The equation of state of the t–J model on a chain with 7-rings and five sites per cell

Spin-½ electrons move on an infinite one-dimensional lattice with sites A, B, C, D and E in each cell, and the operators c are projected so that no site is doubly occupied. Each cell's bonds, with the far end's cell offset in brackets, are of four types:
  α: A–D, C–D(1)
  β: A–E, C–E
  γ: B–E
  δ: A–C(1)
Coordination numbers are 3 for A, C and E, 1 for B, and 2 for D.

  H = Σ_bonds [−t T_ij + J(S_i·S_j − (1/4) n_i n_j)],

with T_ij = Σ_σ (c†_iσ c_jσ + h.c.), n_i = n_i↑ + n_i↓ and S_i the spin at i. Here t = −1 and J = 0.4. Let e(n) be the ground-state energy per site at n electrons per site. What do bounds on it prove about the chemical potential, the charge gap at n = 2/5 and phase separation?

Bounds are rounded outwards (lower ones down, upper ones up), and the lines' intercepts down. Percentages come from the printed numbers.

Lower bounds come from Anderson's argument. In a symmetry-averaged state equivalent terms have equal means, so one cell of H − μ Σ n_i has the same mean as any cluster operator h with the same total coefficient for each type of term. That mean is at least the lowest level of h over all particle numbers. The equivalent sites are A ~ C. The coefficients are optimized on the sites A0 B0 D0 E0 C1, and then on A0 B0 C0 D0 E0 A1 B1 C1 E1 D2, there with T_ij and S_i·S_j allowed on further pairs, in 4 s a point. Sites are named by position, so B1 is site B of cell 1. Upper bounds are from matrix-product states of bond dimension up to 56. The gap between the two is given relative to the energy that the upper bound gains over uncorrelated sites, filled at random.

At n = 2/5, with sites numbered from 1 as listed, the coefficients on five sites, at μ = −0.59, round to
  h = 2 T_13 + 2 T_14 + T_24 + T_15 + 0.8 S_1·S_3 + 0.8 S_1·S_4 + 0.4 S_2·S_4 + 0.4 S_1·S_5 − 0.2 n_1 n_3 − 0.2 n_1 n_4 − 0.1 n_2 n_4 − 0.1 n_1 n_5 + 1.24 n_1 − 0.06 n_5 + 0.59 n_2 + 0.59 n_3 + 0.59 n_4.
With 0, 1, 2, … electrons the lowest levels are about 0.00, −2.24, −2.864, −2.68, −1.64, 1.27. The proved minimum gives e ≥ [−2.8639 − 0.59 × 2]/5 ≥ −0.809.

The table's other lower bounds, including all those on 10 sites, come from separate certificates that are not shown. Unless stated otherwise, what follows uses the better lower bound in each row. Each certificate holds at every density, as a line of slope μ below e(n).
n | lower bound, 5 sites | lower bound, 10 sites | upper bound | uncorrelated sites | gap | the better bound's line
1/10 | −0.265 | −0.265 | −0.236 | −0.001 | 12% | −0.001 − 2.641n
1/5 | −0.529 | −0.486 | −0.442 | −0.005 | 10% | −0.12 − 1.831n
3/10 | −0.682 | −0.642 | −0.591 | −0.011 | 8.8% | −0.285 − 1.192n
2/5 | −0.809 | −0.740 | −0.692 | −0.019 | 7.1% | −0.437 − 0.759n
1/2 | −0.840 | −0.791 | −0.721 | −0.030 | 10% | −0.706 − 0.17n
3/5 | −0.848 | −0.776 | −0.720 | −0.043 | 8.3% | −0.98 + 0.34n
4/5 | −0.698 | −0.641 | −0.593 | −0.077 | 9.3% | −1.579 + 1.172n
Exactly, e(0) = 0.

Since e is convex, its slopes on either side of n lie between those of any chords to a lower and a higher density. The best chords give:
  n = 1/10: μ ≥ (−0.265 − 0)/0.1 ≥ −2.65 and μ ≤ (−0.442 + 0.265)/0.1 ≤ −1.77
  n = 1/5: μ ≥ (−0.486 − 0)/0.2 ≥ −2.43 and μ ≤ (−0.591 + 0.486)/0.1 ≤ −1.05
  n = 3/10: μ ≥ (−0.642 + 0.442)/0.1 ≥ −2.00 and μ ≤ (−0.692 + 0.642)/0.1 ≤ −0.50
  n = 2/5: μ ≥ (−0.740 + 0.442)/0.2 ≥ −1.49 and μ ≤ (−0.720 + 0.740)/0.2 ≤ 0.10
  n = 1/2: μ ≥ (−0.791 + 0.692)/0.1 ≥ −0.99 and μ ≤ (−0.593 + 0.791)/0.3 ≤ 0.66
  n = 3/5: μ ≥ (−0.776 + 0.692)/0.2 ≥ −0.42 and μ ≤ (−0.593 + 0.776)/0.2 ≤ 0.92
  n = 4/5: μ ≥ (−0.641 + 0.720)/0.2 ≥ 0.39
The charge gap at n = 2/5, the jump of the slope, is at most 0.10 + 1.49 = 1.59. Chords cannot show that it is positive.

If two densities coexist, e is linear between them. That rules out these pairs, and any that enclose them:
  0 and 3/10: mixed with weights 2/3 and 1/3, they have energy at least −0.214, but e(1/10) ≤ −0.236;
  1/10 and 2/5: mixed with weights 2/3 and 1/3, they have energy at least −0.424, but e(1/5) ≤ −0.442;
  1/5 and 1/2: mixed with weights 2/3 and 1/3, they have energy at least −0.588, but e(3/10) ≤ −0.591;
  3/10 and 3/5: mixed with weights 2/3 and 1/3, they have energy at least −0.687, but e(2/5) ≤ −0.692;
  2/5 and 4/5: mixed with weights 1/2 and 1/2, they have energy at least −0.691, but e(3/5) ≤ −0.720.

At a given μ the density minimizes e − μn. A line a + sn and a trial value Φ of e − μn then require a + (s − μ)n ≤ Φ.
  At μ = −1.9 the state with n = 1/5 reaches −0.062, so n ≥ (−0.062 + 0.001)/(−2.641 + 1.9) ≥ 0.08 and n ≤ (−0.062 + 0.285)/(−1.192 + 1.9) ≤ 0.32.
  At μ = −1.1 the state with n = 3/10 reaches −0.261, so n ≥ (−0.261 + 0.120)/(−1.831 + 1.1) ≥ 0.19 and n ≤ (−0.261 + 0.706)/(−0.17 + 1.1) ≤ 0.48.
  At μ = −0.4 the state with n = 2/5 reaches −0.532, so n ≥ (−0.532 + 0.285)/(−1.192 + 0.4) ≥ 0.31 and n ≤ (−0.532 + 0.980)/(0.34 + 0.4) ≤ 0.61.
  At μ = 0.4 the state with n = 3/5 reaches −0.960, so n ≥ (−0.960 + 0.437)/(−0.759 − 0.4) ≥ 0.45 and n ≤ (−0.960 + 1.579)/(1.172 − 0.4) ≤ 0.81.